Barta and Temple with polynomials for a Coulomb-plus-linear potential in a ball

(a) A particle in the unit ball, with ψ = 0 on the boundary, has H = −∇² + V with V = 8r − 4/r (ħ²/2m = 1). E₀ is its lowest energy with angular momentum ℓ = 2. Enclose E₀.
(b) As in (a), with V = 8r − 6/r.

Bounds are rounded outwards (lower ones down, upper ones up), the second level without V is rounded down, and energy variances are rounded up. Gaps and percentages come from the rounded numbers as printed.

(a) Writing ψ = r²Yf(r), with Y a spherical harmonic, makes f a radial function in 7 dimensions, with ∇²f = f″ + 6f′/r and weight r⁶.

If f > 0 inside, Barta's inequality gives E₀ ≥ inf U, where U = Hf/f.

For f = (1 − r)(1 − 3r/4) = 1 − 7r/4 + 3r²/4, Hf = 13/(2r) − 7/2 + 5r − 14r² + 6r³, and
  r(4 − 3r)(U − 59/2) = 26 − 106r + 241r²/2 − 24r³ = (r − 1/2)²(72 − 24r) + (49/2)(r − 4/7)² ≥ 0
so E₀ ≥ 59/2 = 29.5.

For f = (1 − r)(1 − 7r/6 + r²/3) = 1 − 13r/6 + 3r²/2 − r³/3, Hf = 9/r − 37/3 + 10r − 16r² + 12r³ − 8r⁴/3, and
  r(2 − r)(3 − 2r)(U − 91/3) = 54 − 202r + 757r²/3 − 350r³/3 + 16r⁴ = (r − 2/3)²[(1 − r)(238/3 − 16r) + 1253/54] + (841/54)(r − 64/87)² ≥ 0
so E₀ ≥ 91/3 > 30.333.

Without V the second level of this sector is j² > 82, with j the second zero of the Bessel function of order 5/2. As for hydrogen, −(1/12)∇² − 4/r ≥ −(2/3)²/(1/12) = −16/3, which leaves 11/12 of the kinetic energy. As
  V + 4/r = 8r ≥ 0
H's second level is E₁ ≥ 451/6 − 16/3 > 69 = ρ. If E₁ ≥ ρ, then (H − E₀)(H − ρ) ≥ 0, so a state of mean energy η < ρ and variance σ² gives Temple's bounds η − σ²/(ρ − η) ≤ E₀ ≤ η.

For f = 1 − 7r/4 + 3r²/4, (H − 32)f = 13/(2r) − 71/2 + 61r − 38r² + 6r³. Averaging over the normalized measure, ⟨rⁿ⟩ = 7/(n + 7). Then
  ‖f‖² = ⟨1 − 7r/2 + 73r²/16 − 21r³/8 + 9r⁴/16⟩ = 1 − 49/16 + 511/144 − 147/80 + 63/176 = 13/1980
  (f, (H − 32)f) = ⟨13/(2r) − 375/8 + 128r − 1371r²/8 + 473r³/4 − 39r⁴ + 9r⁵/2⟩ = 91/12 − 375/8 + 112 − 3199/24 + 3311/40 − 273/11 + 21/8 = −1/660
  ‖(H − 32)f‖² = ⟨169/(4r²) − 923/(2r) + 8213/4 − 4825r + 6497r² − 5062r³ + 2176r⁴ − 456r⁵ + 36r⁶⟩ = 1183/20 − 6461/12 + 8213/4 − 33775/8 + 45479/9 − 17717/5 + 15232/11 − 266 + 252/13 = 437/10296
so η = 32 + (−1/660)/(13/1980) = 413/13 and σ² = (437/10296)/(13/1980) − (3/13)² = 2167/338. Thus E₀ ≥ 413/13 − (2167/338)/(69 − 413/13) = 36147/1144 > 31.597.

So 31.597 ≤ E₀ ≤ 31.770, a gap of 0.52% of the kinetic energy (33.4). Numerically (uncertified) E₀ ≈ 31.6942. On the same scale the lower bounds 29.500, 30.333 and 31.597 miss it by 6.6%, 4.1% and 0.29%, and the upper by 0.23%.

(b) For f = (1 − r)(1 − 3r/4) = 1 − 7r/4 + 3r²/4, Hf = 9/(2r) + 7r/2 − 14r² + 6r³, and
  r(4 − 3r)(U − 76/3) = 18 − 250r/3 + 108r² − 24r³ = (r − 1/2)²(152/3 − 24r) + (100/3)(r − 2/5)² ≥ 0
so E₀ ≥ 76/3 > 25.333.

For f = (1 − r)(1 − 7r/6 + r²/3) = 1 − 13r/6 + 3r²/2 − r³/3, Hf = 7/r − 8 + 7r − 46r²/3 + 12r³ − 8r⁴/3, and
  r(2 − r)(3 − 2r)(U − 109/4) = 42 − 339r/2 + 907r²/4 − 221r³/2 + 16r⁴ = (r − 5/8)²[(1 − r)(149/2 − 16r) + 263/8] + 29/512 + 9r/128 ≥ 0
so E₀ ≥ 109/4 = 27.25.

As for hydrogen, −(1/8)∇² − 6/r ≥ −1²/(1/8) = −8, which leaves 7/8 of the kinetic energy. As
  V + 6/r = 8r ≥ 0
H's second level is E₁ ≥ 287/4 − 8 > 63 = ρ.

For f = 1 − 7r/4 + 3r²/4, (H − 28)f = 9/(2r) − 28 + 105r/2 − 35r² + 6r³. Averaging over the normalized measure, ⟨rⁿ⟩ = 7/(n + 7). Then
  ‖f‖² = ⟨1 − 7r/2 + 73r²/16 − 21r³/8 + 9r⁴/16⟩ = 1 − 49/16 + 511/144 − 147/80 + 63/176 = 13/1980
  (f, (H − 28)f) = ⟨9/(2r) − 287/8 + 839r/8 − 1183r²/8 + 853r³/8 − 147r⁴/4 + 9r⁵/2⟩ = 21/4 − 287/8 + 5873/64 − 8281/72 + 5971/80 − 1029/44 + 21/8 = 91/31680
  ‖(H − 28)f‖² = ⟨81/(4r²) − 252/r + 2513/2 − 3255r + 19081r²/4 − 4011r³ + 1855r⁴ − 420r⁵ + 36r⁶⟩ = 567/20 − 294 + 2513/2 − 22785/8 + 133567/36 − 28077/10 + 12985/11 − 245 + 252/13 = 3017/51480
so η = 28 + (91/31680)/(13/1980) = 455/16 and σ² = (3017/51480)/(13/1980) − (7/16)² < 8.74. Thus E₀ ≥ 455/16 − 8.74/(63 − 455/16) > 28.184.

So 28.184 ≤ E₀ ≤ 28.438, a gap of 0.76% of the kinetic energy (33.5). Numerically (uncertified) E₀ ≈ 28.3007. On the same scale the lower bounds 25.333, 27.250 and 28.184 miss it by 8.9%, 3.1% and 0.35%, and the upper by 0.41%.